Ground-state bootstrap of a tetrahedron of double wells

On the whole of ℝ⁴, with ħ = 1, H = 0.5p_x² + 0.5p_y² + 0.125p_z² + 0.5p_w² + V and
  V = −0.5(x² + y² + z² + w²) + 0.5(x⁴ + y⁴ + z⁴ + w⁴) + 0.5(xw + xy + xz + yw + yz + zw) − 0.1x².
Bound the ground energy E₀ on both sides.

Bounds, including derived ones, are rounded outwards (lower ones down, upper ones up). Widths and growth factors come from the printed numbers.

Expanded, V = 0.5x⁴ + 0.5y⁴ + 0.5z⁴ + 0.5w⁴ − 0.6x² + 0.5xy + 0.5xz + 0.5xw − 0.5y² + 0.5yz + 0.5yw − 0.5z² + 0.5zw − 0.5w². The ground state is invariant under (x, y, z, w) → (−x, −y, −z, −w) and (y, w) → (w, y). The partial derivatives of V are
  V_x = 2x³ − 1.2x + 0.5y + 0.5z + 0.5w
  V_y = 2y³ + 0.5x − y + 0.5z + 0.5w
  V_z = 2z³ + 0.5x + 0.5y − z + 0.5w
  V_w = 2w³ + 0.5x + 0.5y + 0.5z − w
Stationarity, ⟨[H, O]⟩ = 0, gives
  O = xp_x: ⟨p_x²⟩ = 2⟨x⁴⟩ − 1.2⟨x²⟩ + 0.5⟨xy⟩ + 0.5⟨xz⟩ + 0.5⟨xw⟩
  O = yp_y: ⟨p_y²⟩ = 2⟨y⁴⟩ + 0.5⟨xy⟩ − ⟨y²⟩ + 0.5⟨yz⟩ + 0.5⟨yw⟩
  O = zp_z: ⟨p_z²⟩ = 8⟨z⁴⟩ + 2⟨xz⟩ + 2⟨yz⟩ − 4⟨z²⟩ + 2⟨zw⟩
  O = xp_y − yp_x: −2⟨x³y⟩ + 2⟨xy³⟩ + 0.5⟨x²⟩ + 0.2⟨xy⟩ + 0.5⟨xz⟩ + 0.5⟨xw⟩ − 0.5⟨y²⟩ − 0.5⟨yz⟩ − 0.5⟨yw⟩ = 0
  O = 0.25xp_z − zp_x: −2⟨x³z⟩ + 0.5⟨xz³⟩ + 0.125⟨x²⟩ + 0.125⟨xy⟩ + 0.95⟨xz⟩ + 0.125⟨xw⟩ − 0.5⟨yz⟩ − 0.5⟨z²⟩ − 0.5⟨zw⟩ = 0
  O = xp_w − wp_x: −2⟨x³w⟩ + 2⟨xw³⟩ + 0.5⟨x²⟩ + 0.5⟨xy⟩ + 0.5⟨xz⟩ + 0.2⟨xw⟩ − 0.5⟨yw⟩ − 0.5⟨zw⟩ − 0.5⟨w²⟩ = 0
So E₀ = ⟨ε⟩, with ε = 1.5x⁴ + 1.5y⁴ + 1.5z⁴ + 1.5w⁴ − 1.2x² + xy + xz + xw − y² + yz + yw − z² + zw − w².

Every state has ⟨O†O⟩ ≥ 0, and the ground state also has ⟨O†[H, O]⟩ ≥ 0, as O cannot lower its energy. For O = ∂_x + W, with a polynomial W, these are ⟨P⟩ ≥ 0 and ⟨N⟩ ≥ 0, where
  P = xV_x + W² − W_x, N = ½V_xx − 2WV_x + 0.5W_x² + 0.5W_y² + 0.125W_z² + 0.5W_w², and likewise in the other variables, with their own ⟨p²⟩ from above as the first term of P.

From below:
  O = ∂_x + 0.7x + 0.3y + 0.3z + 0.3w: P₁ = 2x⁴ − 0.71x² + 0.92xy + 0.92xz + 0.92xw + 0.09y² + 0.18yz + 0.18yw + 0.09z² + 0.18zw + 0.09w² − 0.7
  O = ∂_y + 0.3x + 0.8y + 0.3z + 0.3w: P₂ = 2y⁴ + 0.09x² + 0.98xy + 0.18xz + 0.18xw − 0.36y² + 0.98yz + 0.98yw + 0.09z² + 0.18zw + 0.09w² − 0.8
  O = ∂_z + 0.3x + 0.3y + 0.9z + 0.3w: P₃ = 8z⁴ + 0.09x² + 0.18xy + 2.54xz + 0.18xw + 0.09y² + 2.54yz + 0.18yw − 3.19z² + 2.54zw + 0.09w² − 0.9
  O = ∂_w + 0.3x + 0.3y + 0.3z + 0.8w: P₄ = 2w⁴ + 0.09x² + 0.18xy + 0.18xz + 0.98xw + 0.09y² + 0.18yz + 0.98yw + 0.09z² + 0.98zw − 0.36w² − 0.8
  ε − 0.5P₁ − 0.5P₂ − 0.125P₃ − 0.5P₄ = 0.5x⁴ + 0.5y⁴ + 0.5z⁴ + 0.5w⁴ − 0.94625x² − 0.0625xy + 0.0425xz − 0.0625xw − 0.92125y² + 0.0125yz − 0.0925yw − 0.73625z² + 0.0125zw − 0.92125w² + 1.2625
This is −0.6 plus a sum of squares, whose exact Gram matrix has size 11.
Hence E₀ ≥ −0.6.

From above:
  O = ∂_x + 2.2x + 0.1y + 0.2z + 0.1w: N₅ = −8.8x⁴ − 0.4x³y − 0.8x³z − 0.4x³w + 8.28x² − 1.96xy − 1.72xz − 1.96xw − 0.1y² − 0.3yz − 0.2yw − 0.2z² − 0.3zw − 0.1w² + 1.835
  O = ∂_y + 0.1x + 2.2y + 0.2z + 0.1w: N₆ = −0.4xy³ − 8.8y⁴ − 0.8y³z − 0.4y³w − 0.1x² − 2xy − 0.3xz − 0.2xw + 7.4y² − 1.8yz − 2yw − 0.2z² − 0.3zw − 0.1w² + 1.935
  O = ∂_z + 0.2x + 0.2y + 3z + 0.2w: N₇ = −0.8xz³ − 0.8yz³ − 12z⁴ − 0.8z³w − 0.2x² − 0.4xy − 2.6xz − 0.4xw − 0.2y² − 2.6yz − 0.4yw + 9z² − 2.6zw − 0.2w² + 0.685
  O = ∂_w + 0.1x + 0.1y + 0.2z + 2.2w: N₈ = −0.4xw³ − 0.4yw³ − 0.8zw³ − 8.8w⁴ − 0.1x² − 0.2xy − 0.3xz − 2xw − 0.1y² − 0.3yz − 2yw − 0.2z² − 1.8zw + 7.4w² + 1.935
  −ε − 0.2N₅ − 0.2N₆ − 0.15N₇ − 0.2N₈ = 0.26x⁴ + 0.08x³y + 0.16x³z + 0.08x³w + 0.08xy³ + 0.12xz³ + 0.08xw³ + 0.26y⁴ + 0.16y³z + 0.08y³w + 0.12yz³ + 0.08yw³ + 0.3z⁴ + 0.12z³w + 0.16zw³ + 0.26w⁴ − 0.386x² − 0.108xy − 0.146xz − 0.108xw − 0.41y² − 0.13yz − 0.1yw − 0.23z² − 0.13zw − 0.41w² − 1.24375
This is −1.96 plus a sum of squares, whose exact Gram matrix has size 11.
Hence E₀ ≤ 1.96.

Give weight 1 to x, y, z and w and weight 2 to each momentum. Both conditions, for all O up to a total weight, and stationarity, for products of two such O, form a semidefinite program in the moments. Its least and greatest ⟨H⟩ bound E₀, and its duals are checked exactly. The width between the bounds is relative to the zero-point energy, E₀ − min V ≈ 2.11.

constraints | free moments | lower | upper | width | seconds
⟨V⟩ with position moments only | 29 | −1.2046 | none | — | 0.03
weight 2, without ⟨O†[H, O]⟩ ≥ 0 | 26 | −0.28 | none | — | 0.06
weight 2 (19 operators) | 26 | −0.28 | 1.82 | 1.0 | 0.06
weight 3 (55 operators) | 88 | 0.873 | 1.18 | 0.15 | 0.7
weight 4 (140 operators) | 228 | 0.90189 | 0.924 | 0.010 | 17

Trial states give E₀ ≤ 1.02 (Hartree product) and E₀ ≤ 0.90223 (15 oscillator states a variable). The bootstrap's upper bound passes the first at weight 4.

With constraints left out at weight 3, each bound's distance from the opposite end of the best interval, [0.90189, 0.90223], grows by the factor in brackets:

restriction | lower | upper
momenta appear in no product | 0.861 (×1.4) | 1.73 (×3.0)
no O above weight 2 mixes variables | 0.864 (×1.3) | 1.21 (×1.1)
⟨O†O⟩ only without momenta | −1.07 (×67) | 1.74 (×3.0)
no O of weight 3 acts on x | 0.53 (×13) | 1.33 (×1.5)
no O of weight 3 acts on z | 0.68 (×7.6) | 1.20 (×1.1)

The same constraints bound other means. The further columns are uncertified.

mean of | certified at weight 3 | a loose optimum at weight 2, without ⟨O†[H, O]⟩ ≥ 0 | Hartree product state
x² | [0.44, 0.64] | 0.9445 | 0.47
y² | [0.42, 0.57] | 0.87 | 0.45
z² | [0.31, 0.58] | 0.77 | 0.33
xy | [−0.17, −0.0009] | −0.18 | 0 within 10⁻⁴
zw | [−0.19, 0.02] | −0.19 | 0 within 10⁻⁴
yw | [−0.17, 0.06] | −0.16 | 0 within 10⁻⁴
x⁴ | [0.59, 0.88] | 0.8920 | 0.57
p_x² | [0.57, 0.77] | 0.36 | 0.57

The loose optimum has ⟨x⁴⟩/⟨x²⟩² = 1.00, as if |x| took a single value, while the true ratio is in [1.4, 4.6]. The covariance of x and y is in [−0.17, −0.0009], so they are anticorrelated. The variance of z is at least 0.31, so the dipole sum rule makes its polarizability at least 16 × 0.31² ≥ 1.537.